How much frustration a ferromagnet on a five-coordinated tetragonal net survives, J = (J₁, −1, −1)

Spins 1/2 sit on an infinite five-coordinated tetragonal net. Its 3D cell has four sites (A1 to A4), and A3(−1,0,0) is A3 shifted by (−1,0,0) cells. Each cell's ten bonds form three symmetry classes:
class 1, J₁ > 0: A1–A2, A3–A4 (making dimers)
class 2, J₂ = −1: A1–A3(−1,0,0), A1–A4(−1,−1,−1), A2–A3(0,1,0), A2–A4(0,0,−1) (making squares)
class 3, J₃ = −1: A1–A3(−1,0,−1), A1–A4, A2–A3, A2–A4(−1,0,−1) (making chains)
H = Σ J Sᵢ·Sⱼ counts each bond once, with ħ = 1. Bound J₁*, the largest J₁ at which the fully polarized state is a ground state.

Bounds, including the single magnon's threshold, are rounded outwards (lower ones down, upper ones up), and a tiny safety margin can shift even round values. Gaps and percentages come from the printed bounds, but the figure after “at least” is the exact difference, rounded down.

Let p₁, p₂, p₃ average the singlet projector Π = 1/4 − S·S by class. A cell's energy exceeds the polarized state's by −2J₁p₁ + 4p₂ + 4p₃. Three spins obey aΠ₁₂ + bΠ₂₃ ≥ Π₁₃/(1/a + 1/b) for a, b > 0, like conductances in series. The path A1–A4–A1(1,1,1)–A3(0,1,0)–A2 spans a class-1 bond. Sharing each ferromagnetic coupling among that path's symmetry copies gives 1 to each of its two class-2 bonds and 1 to each of its two class-3 bonds. So J₁* ≥ 1/(2 × 1 + 2 × 1) = 1/4.

To test a magnon, tilt the spins by small angles proportional to u = −1, 5, 4, −4 on A1, A2, A3, A4, changing sign with each step along the third axis. A bond's Π is then proportional to (Δu)², and by class Σ(Δu)² is 6² + 8² = 100, 2 × 1² + 2 × 5² = 52 and 2 × 1² + 2 × 3² = 20. So J₁* ≤ (52 + 20)/100 = 18/25 = 0.72.

Each of these optimized states lies below the polarized one for J₁ over its entry, by interval arithmetic.
state | J₁* ≤
one magnon, with Bloch phases (90°, 90°, 90°) per cell | 0.586
16 unentangled spins, repeated by (1,1,2) (1,−1,0) (0,1,−1), with p₁ = 0.50 | 0.586
one 16-site cluster, repeated by (1,1,2) (1,−1,0) (0,1,−1), with p₁ = 0.64 | 0.523
one 16-site cluster joined by four 4-site gates, repeated by (1,1,2) (1,−1,0) (0,1,−1), with p₁ = 0.65 | 0.514
A search for compact bound states of two, three or four magnons found none that beats one magnon.

Spread the coefficients of −2J₁p₁ + 4p₂ + 4p₃ over a cluster to make an operator W, perhaps with added terms whose weights cancel over equivalent places. If W ≥ 0, then summing its symmetry copies shows that no state lies below the polarized one, so J₁* ≥ J₁. Here are six of 50 clusters tried with tuned weights, each the best trade-off of bound and simplicity in its size range, except V, picked as a weaker contrast:
I, a class-3 bond with two of its eight neighbours and two further sites: A1, A3(−1,0,−1), A2(−1,−1,−1), A4(−1,−1,−1), A1(−1,−1,−1), A3(−1,−1,−1)
II, a square with four of its twelve neighbours: A1, A2, A3, A4, A2(0,−1,0), A3(0,1,0), A1(1,1,1), A4(−1,−1,−1)
III, a class-3 bond with six of its eight neighbours and two further sites: A1, A3(−1,0,−1), A2, A4(−1,0,−1), A1(0,0,−1), A3(−1,0,0), A4, A2(−1,0,−1), A2(−1,0,0), A4(0,0,−1)
IV, a class-3 bond with six of its eight neighbours and four further sites: A1, A3(−1,0,−1), A2, A4(−1,0,−1), A2(−1,−1,−1), A4(−1,−1,−1), A1(0,0,−1), A3(−1,0,0), A2(−1,0,0), A4(0,0,−1), A1(−1,−1,−1), A3(−1,−1,−1)
V, a square with four of its twelve neighbours and four further sites: A1, A2, A3, A4, A2(0,−1,0), A3(0,1,0), A1(1,1,1), A4(−1,−1,−1), A2(0,1,0), A3(0,−1,0), A1(−1,−1,−1), A4(1,1,1)
VI, a class-1 bond with its eight neighbours and four further sites: A1, A2, A3, A4, A3(−1,0,−1), A4(−1,0,−1), A3(−1,0,0), A3(0,1,0), A4(0,0,−1), A4(−1,−1,−1), A1(0,0,−1), A2(−1,0,0), A2(0,−1,0), A1(1,1,1)
The table has the best J₁ at which a search by Newton's method certified each, to 0.001, with the number of free weights in brackets.
cluster | sites | equal weights | tuned weights | added pair terms | added four-site terms | gap relative to 0.514 | seconds
I | 6 | 0.235 | 0.249 (1) | 0.333 (2) | none free | 35% | 0.6
II | 8 | 0.333 | 0.340 (1) | none free | none free | 34% | 2
III | 10 | 0.285 | 0.343 (4) | 0.387 (10) | 0.390 (59) | 24% | 14
IV | 12 | 0.192 | 0.348 (6) | 0.386 (17) | not run | 25% | 12
V | 12 | 0.248 | 0.341 (2) | 0.342 (3) | not run | 33% | 7
VI | 14 | 0.316 | 0.352 (3) | 0.398 (8) | not run | 23% | 12

At J₁ = 0.35, number the sites of VI from 1 to 14 and share out these weights evenly:
Π, class 1, total −0.7: −0.36 over 1–2; −0.34 over 3–4, 5–6
Π, class 2, total 4: 2.01 over 1–7, 1–10, 2–8, 2–9; 1.99 over 3–13, 4–14, 5–11, 6–12
Π, class 3, total 4: 1.58 over 1–4, 1–5, 2–3, 2–6; 2.42 over 7–12, 8–14, 9–11, 10–13
Interval Cholesky factorization proves W ≥ 0.0021 outside the polarized multiplet, where it vanishes, so J₁* ≥ 0.35. The table's 0.352 comes from a separate certificate at that J₁, with the weights tuned to seven decimals.

The best lower bound is the table's entry for VI with added pair terms, whose certificate isn't printed. So 0.398 ≤ J₁* ≤ 0.514. Cluster VI closes 56% of the distance from 0.25 to 0.514. The softest single magnon found would put the threshold at 0.586, which the state of one 16-site cluster joined by four 4-site gates proves too high by at least 0.071.